The 3dσ level of BBe⁸⁺ at R = 4 bohr

An electron in ℝ³ has H = −½Δ − 5/r_A − 4/r_B in atomic units, with A and B fixed 4 apart. In ξ = (r_A+r_B)/4 and η = (r_B−r_A)/4, 3dσ has axial angular momentum m = 0, no node in ξ and 2 nodes in η. We enclose the 3dσ eigenvalue E.

Bounds are rounded outwards (lower ones down, upper ones up). Gaps and percentages come from the printed numbers, unless stated otherwise.

At R = 0 the level is the 3d state of charge 9, at −9/2. 1sσ, 2pσ and 3dσ never cross, so at large R they end at −25/2 (n = 1 on A), −8 (n = 1 on B) and −25/8 (n = 2 on A), 3dσ with parabolic numbers n₁ = 0, n₂ = 1. The multipole series −25/8 − 4/R − 12/(5R²) − 24/(25R³) estimates −4.290, without proof.

With E = −(1/8)p², 2r_Ar_B(H−E) splits into
X = −∂(ξ²−1)∂ + p²(ξ²−1) − 36ξ on ξ > 1 and Y = −∂(1−η²)∂ + p²(1−η²) − 4η on |η| < 1.
Let α be X's lowest eigenvalue, and β Y's third. Both grow with p, and they cancel at the p of 3dσ. So any p and λ with α ≥ λ ≥ −β prove E ≥ −(1/8)p², and the reverse inequalities prove the reverse.

For a lower bound take p = 5.95 and λ = −26.5, and put ν = 36/2p = 360/119 and x = 11.9(ξ−1). Expand in Laguerre functions, f = e^(−x/2) Σ cₖLₖ(x). X is the diagonal 23.8(k+1/2) − ν(ν−1) − 36, plus D†D with D = x d/dx + x/2 − 241/119. D†D is a sum of squares that link neighbouring k. Dropping the squares that reach k ≥ 2 can only lower X + 26.5. It leaves a diagonal tail ≥ 43.8 and this form, exact in the proof and rounded here:
−3.727c₀² + 20.07c₁² + (2.025c₀ + c₁)².
Gaussian elimination, here and below on the exact form, gives the pivots 0.375 (c₀), 10.1 (c₁). Each negative one counts an eigenvalue under λ, and with no negative pivot, α ≥ −26.5.

On series Σ (2l+1)uₗPₗ(η) of Legendre polynomials, Y − 26.5 has the form Σ [(2l+1)(l²+l−30.5)uₗ² + 4(l+1)(uₗ−uₗ₊₁)² + 35.4025(l+1)(l+2)(uₗ−uₗ₊₂)²/(2l+3)]. Dropping the squares that reach l ≥ 8 leaves a tail ≥ 41.5 and this symmetric 8×8 band matrix:
l | diagonal | to l+1 | to l+2 | pivot
0 | −2.898 | −4 | −23.60 | −2.90
1 | −31.02 | −8 | −42.48 | −25.5
2 | −18.21 | −12 | −60.69 | 198
3 | 19.66 | −16 | −78.67 | 76.3
4 | 98.74 | −20 | −96.55 | 66.5
5 | 231.5 | −24 | −114.4 | 108
6 | 298.1 | −28 | – | 62.3
7 | 524.9 | – | – | 108
With 2 negative pivots, β ≥ 26.5 and E ≥ −(1/8)(5.95)² ≥ −4.43.

For an upper bound keep every square, but set the coefficients with k ≥ 2 or l ≥ 8 to zero, which can only raise α and β. At p = 5.85, λ = −26.5 and ν = 40/13, X + 26.5 gives
−4.191c₀² + 19.21c₁² + (2.077c₀ + c₁)² + (1.077c₁)²,
which is about −1.7 at (c₀, c₁) = (7, −1), so α < −26.5. Y − 26.5 gives Σ [(2l+1)(l²+l−30.5)uₗ² + 4(l+1)(uₗ−uₗ₊₁)² + 34.2225(l+1)(l+2)(uₗ−uₗ₊₂)²/(2l+3)]:
l | diagonal | to l+1 | to l+2 | pivot
0 | −3.685 | −4 | −22.82 | −3.69
1 | −32.43 | −8 | −41.07 | −28.1
2 | −21.02 | −12 | −58.67 | 130
3 | 15.62 | −16 | −76.05 | 65.4
4 | 93.50 | −20 | −93.33 | 51.0
5 | 225.1 | −24 | −110.6 | 71.4
6 | 422.6 | −28 | – | 16.1
7 | 698.0 | – | – | −2717
With 3 negative pivots, β < 26.5 and E < −4.27.

Keeping N Laguerre and L Legendre terms, and tuning p, gives these bounds on E. The spreads are the distances between the two bounds on α, and on β, at the true p.
N | L | α spread | β spread | lower | upper | gap/(−E) | time
0 | 0 | – | – | −36.3 | none | – | 10 ms
2 | 4 | 0.01 | 16 | −13.5 | −3.6 | 229% | 10 ms
2 | 6 | 0.01 | 4 | −5.05 | −4.19 | 20% | 10 ms
2 | 8 | 0.01 | 0.4 | −4.381 | −4.310 | 1.6% | 10 ms
2 | 10 | 0.01 | 0.007 | −4.3193 | −4.3162 | 0.072% | 9 ms
3 | 12 | 7×10⁻⁸ | 6×10⁻⁵ | −4.3164891 | −4.3164796 | 0.00022% | 10 ms
3 | 14 | 7×10⁻⁸ | 2×10⁻⁷ | −4.316480216 | −4.316480168 | 1.1×10⁻⁶% | 10 ms
The first row, with no squares, solves 2p + 18/p − 324/p² = 34. With long cuts but one whole group of squares omitted, the bound is −27.8 without p²(1−η²) (544% too low), −4.91 without D†D (14% too low) and −4.63 without 4(1−η) (7.3% too low). The estimate −4.290 was 0.61% too high.

Uncertified, the eigenfunctions of X and Y for 3dσ have ⟨ξ⟩ = 1.103, ⟨ξ²⟩ = 1.227, ⟨η⟩ = 0.642 and ⟨η²⟩ = 0.486. So ⟨1/r_A⟩ = (1/2)(1.103 + 0.642)/(1.227 − 0.486) = 1.18, ⟨1/r_B⟩ = (1/2)(1.103 − 0.642)/(1.227 − 0.486) = 0.311. Their unrounded values give ⟨−½Δ⟩ = 2.82 and, by the virial theorem, dE/dR = 0.37.

Changing the number of ξ nodes from 0, cuts that reach a gap of 0.01% before rounding give:
level | ξ, η nodes | p | N | L | E
3dσ | 0, 2 | 5.9 | 3 | 11 | [−4.3166, −4.3164]
4dσ | 1, 2 | 4.4 | 4 | 9 | [−2.3822, −2.3820]
5dσ | 2, 2 | 3.5 | 5 | 8 | [−1.5382, −1.5380]
6dσ | 3, 2 | 2.9 | 6 | 8 | [−1.0716, −1.0715]
7dσ | 4, 2 | 2.5 | 7 | 7 | [−0.78789, −0.78784]
Written as −81/(2(n−δ)²), their midpoints have the quantum defects δ ≈ −0.063, −0.123, −0.131, −0.148 and −0.170.